Proving the ground-state spin of a seven-site cluster with 11 bonds as a site energy varies

The seven sites have one orbital each, and the 11 bonds are 1–2–3–4–5–6, 1–6, 2–5, 3–5, 3–7, 4–7 and 5–7. The Hamiltonian is H = −t Σ hᵢⱼ + U Σ nᵢ↑nᵢ↓ + V Σ (nᵢ − 1)(nⱼ − 1), where hᵢⱼ = Σσ (c†ᵢσ cⱼσ + h.c.) hops along a bond. Here t = 1, U = 8 and V = 2 on the bonds, so energies are in units of t.

Let H(λ) be this Hamiltonian with the energy of site 5 lowered by λ. E(S) is the finite model's lowest energy with eight electrons and total spin S. Which spin is lowest at each point of 1.5 ≤ λ ≤ 4?

Lower bounds are rounded down, intervals where the spin is proved are rounded inwards, and those that contain a crossing outwards. Percentages come from the printed intervals.

Values on a grid prove nothing in between, but each E is a minimum of functions linear in λ, and so is concave. It therefore lies above the chord through any two lower bounds, between their points, and below the straight line ⟨H(λ)⟩ of any one trial state, whose slope is that state's occupation of the shifted sites, with a minus sign. The lower bounds below come from verified Cholesky factorizations (the numbers of multiplets are 490 for S = 0 and 588 for S = 1; 0.5 s in all), and the lines from the lowest state at each point, rounded upwards.

λ | E(0) ≥ | line above E(0) | E(1) ≥ | line above E(1) | other spins ≥
1.5 | 1.1965 | 3.4051 − 1.4723λ | 1.0387 | 3.0158 − 1.3179λ | 1.4645
2.3 | −0.0555 | 3.7394 − 1.6498λ | −0.0711 | 3.2899 − 1.4612λ | 0.3124
2.38 | −0.1881 | 3.7739 − 1.6646λ | −0.1886 | 3.3277 − 1.4773λ | 0.1921
2.5 | −0.3891 | 3.8252 − 1.6856λ | −0.3674 | 3.3889 − 1.5024λ | 0.0100
4 | −3.0607 | 4.342 − 1.8506λ | −2.8743 | 4.3743 − 1.8121λ | −2.4226

The lines above E(0) from λ = 2.5 and 4 meet at λ ≈ 3.1321, at a height of −1.4543. The nearest rival chord, under E(1), is at −1.4238 there and clears both ends too, so S = 0 on that whole interval. Between λ = 2.5 and 2.38, the chord under E(1) minus the line 3.8252 − 1.6856λ above E(0) goes from 0.0214 to −0.002072, which gives S = 0 from 2.5 down to 2.391. The points were chosen one at a time, each near the middle of a long stretch that was still open. Using every interval's chords and the lines from its two ends, they decide this much:

point added | proved | share of the range left open
1.5 and 4 | S = 1 on (1.5, 1.9); S = 0 on (3.35, 4) | 58%
2.5 | S = 1 on (1.5, 2.23); S = 0 on (2.43, 4) | 8.0%
2.3 | S = 1 on (1.5, 2.374); S = 0 on (2.395, 4) | 0.84%
2.38 | S = 1 on (1.5, 2.3808); S = 0 on (2.3844, 4) | 0.14%

The triplet and the singlet cross somewhere in 2.3808 ≤ λ ≤ 2.3844. At λ = 2.38 their lines' slopes are −1.4773 and −1.6646, so raising λ favours the singlet.